Frustrating spins 1/2 on a 10-site fragment of the triangular lattice

All 10 sites have spin s = 1/2. H = Σ J Sᵢ·Sⱼ over 13 bonds:
J = 1 on 1–3, 2–3, 3–5, 3–6, 4–5, 5–8, 6–7, 6–8, 8–9, 8–10
J = x on 1–2, 5–6, 9–10
As x rises from 0, bound the first point x* at which the ground state's total spin changes.

Bounds are rounded outwards (lower ones down, upper ones up), and the intercepts and slopes of the states' lines are rounded up. Percentages come from the printed bounds.

Write H = A + xB. For x ≤ 0, Lieb–Mattis applies to the sublattices {1,2,5,6,9,10} and {3,4,7,8}, of spins 6×1/2 = 3 and 4×1/2 = 2, so S = 1. Let E be the lowest energy with S = 1, and F that of the other 5 sectors. Certified diagonalization (<0.1 s) gives, at x = 0:
S | multiplets | energy ≥ | slope ⟨B⟩ ≤
0 | 42 | −3.836 | 0.596
1 | 90 | −3.951 | 0.625
2 | 75 | −3.399 | 0.732
3 | 35 | −2.620 | 0.748
4 | 9 | −0.448 | 0.751
The one sector left out has energy ≥ 2.499.

Split B into solvable pieces:
  S₁·S₂ ≥ −(1/2)×(1/2 + 1) = −0.75; likewise S₉·S₁₀
  S₅·S₆ ≥ −(1/2)×(1/2 + 1) = −0.75
So B ≥ −2×0.75 − 0.75 = −2.25. By Weyl, F ≥ −3.836 − 2.25x while E's state at x = 0 gives E ≤ −3.95 + 0.625x, so x* ≥ 0.114/2.875 ≥ 0.0396.

E and F are concave, so they lie above their chords and below their states' lines ⟨A⟩ + x⟨B⟩. The spin holds while one of E's lines is under F's chords, and has changed once one of F's lines is under E's chords.
x = 2: E ≥ −5.296 with line −1.949 − 1.673x, and F ≥ −5.001 (S = 0) with line −0.999 − 2x.
  −3.95 + 0.625x minus F's chord is −0.114 at 0 and 2.301 at 2, so x* ≥ 2×0.114/2.415 ≥ 0.094.
x = 1: E ≥ −3.789 with line −2.4 − 1.388x, and F ≥ −3.639 (S = 0) with line −3.193 − 0.445x.
  −3.95 + 0.625x minus F's chord is −0.114 at 0 and 0.314 at 1, so x* ≥ 1×0.114/0.428 ≥ 0.26.
x = 0.5: E ≥ −3.655 with line −3.932 + 0.556x, and F ≥ −3.556 (S = 0) with line −3.813 + 0.516x.
  [0, 0.5] is safe: at worst, where two of E's lines meet at 0.018/0.069, −3.786 < −3.690.
  −3.932 + 0.556x minus F's chord is −0.098 at 0.5 and 0.263 at 1, so x* ≥ 0.5 + 0.5×0.098/0.361 ≥ 0.63.
x = 0.8: E ≥ −3.514 with line −2.424 − 1.361x, and F ≥ −3.554 (S = 0) with line −3.225 − 0.41x.
  −3.932 + 0.556x minus F's chord is −0.098 at 0.5 and 0.0668 at 0.8, so x* ≥ 0.5 + 0.3×0.098/0.1648 ≥ 0.678.
  −3.225 − 0.41x minus E's chord is 0.225 at 0.5 and −0.039 at 0.8, so x* ≤ 0.5 + 0.3×0.225/0.264 ≤ 0.756.
x = 0.7: E ≥ −3.5468 with line −3.9086 + 0.5172x, and F ≥ −3.513 (S = 0) with line −3.2364 − 0.395x.
  [0.5, 0.7] is safe: at worst, at 0.7, −3.546 < −3.513.
  −3.9086 + 0.5172x minus F's chord is −0.03356 at 0.7 and 0.05916 at 0.8, so x* ≥ 0.7 + 0.1×0.03356/0.09272 ≥ 0.736.
  −3.2364 − 0.395x minus E's chord is 0.0339 at 0.7 and −0.0384 at 0.8, so x* ≤ 0.7 + 0.1×0.0339/0.0723 ≤ 0.747.
x = 0.75: E ≥ −3.5212 with line −3.9007 + 0.5063x, and F ≥ −3.533 (S = 0) with line −3.2311 − 0.4023x.
  −3.9007 + 0.5063x minus F's chord is −0.03329 at 0.7 and 0.012025 at 0.75, so x* ≥ 0.7 + 0.05×0.03329/0.045315 ≥ 0.7367.
  −3.2311 − 0.4023x minus E's chord is 0.03409 at 0.7 and −0.011625 at 0.75, so x* ≤ 0.7 + 0.05×0.03409/0.045715 ≤ 0.7373.

So 0.7367 ≤ x* ≤ 0.7373. The width is 0.081% of the lower end, and Weyl's bound reached 5.4% of that end. Classical spins start to cant near 0.500. Further diagonalization finds a ground state with S = 0 at x = 0.739; S = 1 at x = 1, 1.5, 2, 3, 5 and 10.